Cluster expansion of a lattice gas on the ruby lattice: how to share the energy among clusters

The infinite ruby lattice has sites (−1,−1), (2,−1), (1,1), (3,1), (−1,2), (1,3), repeated with periods (5,0) and (0,5), with metric R² = x² + xy + y². Each site has an occupation n = 0 or 1, and H = Σ V nᵢnⱼ + Σ W nᵢnⱼnₖ − Σ μ nᵢ, counting each pair once, with couplings labelled by symmetry class. W₁ acts on every image of the equilateral triangle (1,1), (3,1), (1,3) (1/3 per site). W₂ acts on every image of the right triangle (2,−1), (1,1), (3,1) (2 per site).

class | R² | example | pairs per site
1 | 3 | (2,−1) to (1,1) | 1
2 | 4 | (1,1) to (3,1) | 1
3 | 7 | (4,−1) to (1,1) | 1

Bound the ground-state energy per site, E₀, for (V₁, V₂, V₃, W₁, W₂, μ) = (4, 1, −1, 1, 1, 7), (12, 9, 3, 3, 3, 11) and (3, 1, 1, −1, 1, 13).

With spatial averages θ = ⟨n⟩, P = ⟨nᵢnⱼ⟩ and T = ⟨nᵢnⱼnₖ⟩, the energy per site is E = V₁P₁ + V₂P₂ + V₃P₃ + (1/3)W₁T₁ + 2W₂T₂ − μθ. If a cluster's energy ε averages to E over its symmetry images, then E₀ ≥ min ε. Equal shares divide each coefficient by the number of such terms in the cluster. Optimized shares, from a linear program, move weight between terms that are congruent under the lattice's symmetries. Consistent marginals also allow differences of congruent products that are not in H, which average to zero too. Every bound is checked exactly on all states. The clusters need not be nested, and a site's letter also stands for its value.

sites | cluster | terms in θ, P₁, P₂, P₃, T₁, T₂ | states up to symmetry
6 | a (1,1), b (3,1), c (4,2), d (1,3), e (2,4), f (4,4) | 6, 2, 6, 2, 2, 4 | 24
7 | a (2,−1), b (4,−1), c (1,1), d (3,1), e (−1,2), f (1,3), g (−1,4) | 7, 4, 5, 4, 1, 8 | 72
9 | a (2,−1), b (4,−1), c (1,1), d (3,1), e (−1,2), f (4,2), g (1,3), k (−1,4), l (2,4) | 9, 6, 6, 6, 1, 12 | 104
12 | a (4,−3), b (2,−1), c (4,−1), d (1,1), e (3,1), f (−1,2), g (4,2), k (1,3), l (−3,4), m (−1,4), o (2,4), p (4,4) | 12, 6, 12, 6, 4, 12 | 752

The 6-site cluster can be checked by hand. The table below lists its states up to symmetry, with their sums of the terms in θ, P₁, P₂, P₃, T₁, T₂, and their energies.
For (4, 1, −1, 1, 1, 7), equal shares for (θ, P₁, P₂, P₃, T₁, T₂) are (−7/6, 2, 1/6, −1/2, 1/6, 1/2), which gives ε₁ ≥ −29/6. Adding (5/6)(a + f) − (5/12)(b + c + d + e) + (1/6)(ab + ad + cf + ef) − (1/3)(bd + ce), which averages to 0, gives ε₁′ ≥ −11/3.
For (12, 9, 3, 3, 3, 11), equal shares are (−11/6, 6, 3/2, 3/2, 1/2, 3/2), which gives ε₂ ≥ −4. Adding (a + f) − (1/2)(b + c + d + e) − (5/12)(ab + ad + cf + ef) + (5/6)(bd + ce), which averages to 0, gives ε₂′ ≥ −19/6.
For (3, 1, 1, −1, 1, 13), equal shares are (−13/6, 3/2, 1/6, 1/2, −1/6, 1/2), which gives ε₃ ≥ −25/3. Adding (3/2)(a + f) − (3/4)(b + c + d + e) + (1/4)(ab + ad + cf + ef) − (1/2)(bd + ce), which averages to 0, gives ε₃′ ≥ −41/6.

abcdef | sums of its terms | 6ε₁ | 12ε₁′ | 6ε₂ | 12ε₂′ | 6ε₃ | 12ε₃′
000000 | 0, 0, 0, 0, 0, 0 | 0 | 0 | 0 | 0 | 0 | 0
000001 | 1, 0, 0, 0, 0, 0 | −7 | −4 | −11 | −10 | −13 | −8
000010 | 1, 0, 0, 0, 0, 0 | −7 | −19 | −11 | −28 | −13 | −35
000011 | 2, 0, 1, 0, 0, 0 | −13 | −19 | −13 | −25 | −25 | −38
000101 | 2, 0, 0, 0, 0, 0 | −14 | −23 | −22 | −38 | −26 | −43
000110 | 2, 1, 0, 0, 0, 0 | −2 | −14 | 14 | 16 | −17 | −52
000111 | 3, 1, 1, 0, 0, 0 | −8 | −14 | 12 | 19 | −29 | −55
001010 | 2, 0, 1, 0, 0, 0 | −13 | −40 | −13 | −28 | −25 | −74
001011 | 3, 0, 3, 0, 1, 0 | −17 | −34 | −3 | −6 | −37 | −74
001100 | 2, 0, 0, 1, 0, 0 | −17 | −44 | −13 | −38 | −23 | −64
001101 | 3, 0, 1, 1, 0, 0 | −23 | −44 | −15 | −35 | −35 | −67
001110 | 3, 1, 1, 1, 0, 1 | −8 | −35 | 30 | 52 | −23 | −79
001111 | 4, 1, 3, 1, 1, 1 | −12 | −29 | 40 | 74 | −35 | −79
010101 | 3, 0, 1, 0, 0, 0 | −20 | −44 | −24 | −38 | −38 | −82
010111 | 4, 1, 2, 1, 0, 1 | −14 | −35 | 28 | 55 | −35 | −82
011110 | 4, 2, 2, 2, 0, 4 | 4 | −20 | 100 | 196 | −14 | −76
011111 | 5, 2, 4, 2, 1, 4 | 0 | −14 | 110 | 218 | −26 | −76
100001 | 2, 0, 0, 0, 0, 0 | −14 | −8 | −22 | −20 | −26 | −16
100011 | 3, 0, 1, 0, 0, 0 | −20 | −23 | −24 | −35 | −38 | −46
100111 | 4, 1, 2, 0, 0, 0 | −14 | −14 | 10 | 22 | −41 | −58
101011 | 4, 0, 3, 0, 1, 0 | −24 | −38 | −14 | −16 | −50 | −82
101101 | 4, 0, 2, 1, 0, 0 | −29 | −44 | −17 | −32 | −47 | −70
101111 | 5, 1, 4, 1, 1, 1 | −18 | −29 | 38 | 77 | −47 | −82
111111 | 6, 2, 6, 2, 2, 4 | −4 | −8 | 120 | 240 | −38 | −76

For (4, 1, −1, 1, 1, 7), take particles only where y ≡ 1, 4, 7, 8 mod 10 (12-site cell). Its moments (θ, P₁, P₂, P₃, T₁, T₂) are (1/2, 0, 1/6, 1/3, 0, 0), so E₀ ≤ −11/3. The table gives a lowest state of each cluster under equal shares, and its lower bounds. Gaps, in brackets, are relative to the ordering energy (a uniformly random configuration’s energy minus this one’s), −53/24 + 11/3 = 35/24. Consistent marginals gain nothing over optimized shares on these clusters.

sites | lowest state | equal | optimized
6 | 101101 | −29/6 (80%) | −11/3
7 | 1001110 | −43/10 (43%) | −11/3
9 | 110011011 | −25/6 (34%) | −11/3
12 | 101100101111 | −9/2 (57%) | −11/3

So E₀ = −11/3. On 6 sites equal shares pick 101101, which, averaged over the cluster's symmetries, gives ⟨b⟩ = 1/2 but ⟨a⟩ = 1, although these are congruent.

For (12, 9, 3, 3, 3, 11), take particles only at (−1,−3), (1,−2), (1,1), (2,4), with periods (5,0), (−5,10) (12-site cell). Its moments are (1/3, 0, 0, 1/6, 0, 0), so E₀ ≤ −19/6. Gaps, in brackets, are relative to the ordering energy, 11/8 + 19/6 = 109/24. Consistent marginals gain nothing over optimized shares on these clusters.

sites | lowest state | equal | optimized
6 | 010101 | −4 (18%) | −19/6
7 | 0100110 | −111/28 (18%) | −19/6
9 | 010011100 | −35/9 (16%) | −19/6
12 | 011000011001 | −23/6 (15%) | −19/6

So E₀ = −19/6. On 6 sites equal shares pick 010101, which gives ⟨bd⟩ = 1/2 but ⟨ab⟩ = 0.

For (3, 1, 1, −1, 1, 13), take vacancies only at (−1,−3), (3,1), (−1,4), with periods (5,0), (−5,10) (12-site cell). Its moments are (3/4, 1/2, 1/2, 1/2, 1/4, 1/4), so E₀ ≤ −41/6. Gaps, in brackets, are relative to the ordering energy, −121/24 + 41/6 = 43/24. Consistent marginals gain nothing over optimized shares on these clusters.

sites | lowest state | equal | optimized
6 | 101011 | −25/3 (84%) | −41/6
7 | 1101111 | −563/70 (68%) | −41/6
9 | 110011011 | −49/6 (74%) | −41/6
12 | 111001101111 | −37/4 (135%) | −41/6

So E₀ = −41/6.

The linear programs for the two largest clusters took 0.05 s on 9 sites and 0.2 s on 12 sites.